Free energy of the spin-½ XXZ model on the quartz net with two types of bond at T = 4

The infinite quartz net has sites A, B and C in each cell (x,y,z). With a bare letter meaning cell 0, the bonds of type 1 are the translates of A–B(−1,0,0), A–C(−1,0,−1) and B–C; those of type 2 are the translates of A–B, A–C(0,−1,−1) and B–C(0,−1,0). Each site has Pauli matrices X, Y, Z, and H is the sum of −XᵢXⱼ − YᵢYⱼ − 2 ZᵢZⱼ over bonds of type 1 and −(1/2) XᵢXⱼ − (1/2) YᵢYⱼ − ZᵢZⱼ over bonds of type 2. Bound f = −T ln tr e^(−H/T) per site.

Bounds are rounded outwards (lower ones down, upper ones up). Gaps and their scale Δ come from the printed numbers, and Δ is rounded up.

Cover the lattice with copies of a tile of N sites. The product of their Gibbs states gives Nf ≤ −T ln tr e^(−H_tile/T) + ⟨cut bonds⟩ (Gibbs–Bogoliubov).

The tile 1 = B, 2 = C, 3 = A(1,0,0) has these levels, with Sᶻ = ΣZᵢ/2.
Sᶻ = ±1/2: on ↑↑↓, ↑↓↑, ↓↑↑, [0, 0, −2; 0, 0, −2; −2, −2, 4] gives 2 − 2√3, 0, 2 + 2√3
Sᶻ = ±3/2: −4
The trace is 2e^(1) + 2e^(0.366) + 2 + 2e^(−1.366) ≈ 10.831, and the cut bonds average zero, so f ≤ −3.1765.

These are the bounds from the tiles found to keep the most squared coupling, with times that leave out that search.
N | bonds kept | f ≤ | time
3 | 2 of 6 | −3.1765 | <0.01 s
6 | 5 of 12 | −3.2732 | <0.01 s
9 | 8 of 18 | −3.3054 | 0.03 s
12 | 11 of 24 | −3.3215 | 1 s

Now order the sites by z, then y, then x, then letter. Give each a shield, a few earlier sites, and let h be its bonds to earlier sites. By strong subadditivity, f is at least the mean over sites of ⟨h⟩ − T[S(site and shield) − S(shield)]. Each term alone is at least −T ln λmax(R), where R is e^(−h/T) traced over the site.
A has the earlier neighbours B(−1,0,0), C(−1,0,−1), C(0,−1,−1), and R has eigenvalues 2.087 (×2), 2.411 (×2), 2.842 (×2), 3.930 (×2). Its shield then grows by C(0,−1,0), C(0,0,−1).
B has the earlier neighbours A, C(0,−1,0), and R has eigenvalues 2.000, 2.108, 2.301 (×2). Its shield then grows by C(0,0,−1), C(1,−1,−1), C(1,−1,0).
C has the earlier neighbour B, and R = 2.333. Its shield then grows by C(1,−1,0), C(0,1,−1), C(−1,1,−1), C(1,0,−1).
So −(4/3) ln(3.930 × 2.301 × 2.333) gives f ≥ −4.07. The Markov entropy decomposition instead minimizes that mean over density matrices that agree wherever their images under H's symmetries overlap, with shields grown to k sites. Its gap to the best tiling's f ≤ −3.3215 is given relative to Δ = 0.864, the most that the best lower bound lets f lie below −T ln 2.
k | unknown averages | f ≥ | gap/Δ | time
1 | 23 | −3.8893 | 66% | 0.2 s
2 | 25 | −3.8481 | 61% | 0.1 s
3 | 53 | −3.7450 | 49% | 0.2 s
4 | 199 | −3.7014 | 44% | 0.6 s
5 | 798 | −3.6359 | 36% | 3 s

These are some uncertified averages in the density matrices that attain those bounds, with a dash where none of them holds the sites.
average | k = 1 | k = 2 | k = 5
⟨XX⟩ on A, B(−1,0,0) | 0.090 | 0.070 | 0.098
⟨ZZ⟩ on A, B(−1,0,0) | 0.587 | 0.637 | 0.516
⟨XX⟩ on A, B | 0.050 | 0.058 | 0.055
⟨ZZ⟩ on A, B | 0.569 | 0.482 | 0.444
⟨ZZ⟩ on B(−1,0,0), C(−1,0,−1) | 0.869 | 0.899 | 0.368
⟨ZZ⟩ on B(−1,0,0), C(0,−1,−1) | 0.865 | 0.628 | 0.395
⟨ZZ⟩ on C(−1,0,−1), C(0,−1,−1) | 0.865 | 0.602 | 0.363
⟨ZZ⟩ on A, C(0,−1,0) | 0.950 | 0.928 | 0.454
⟨ZZ⟩ on B, C(1,−1,0) | – | 0.901 | 0.459

With translations as the only lattice symmetry, k = 4 gives −3.7068. For comparison, the high-temperature series −T ln 2 − (15/4)T⁻¹ + (9/4)T⁻² + (249/32)T⁻³ is no bound. It is set beside the bounds on f here.
T | k = 4 ≥ | tiles ≤ | series
16 | −11.321 | −11.254 | −11.314
8 | −6.006 | −5.855 | −5.964
4 | −3.702 | −3.321 | −3.448
2 | −3.061 | −2.259 | −1.726
1 | −3.002 | −1.923 | 5.588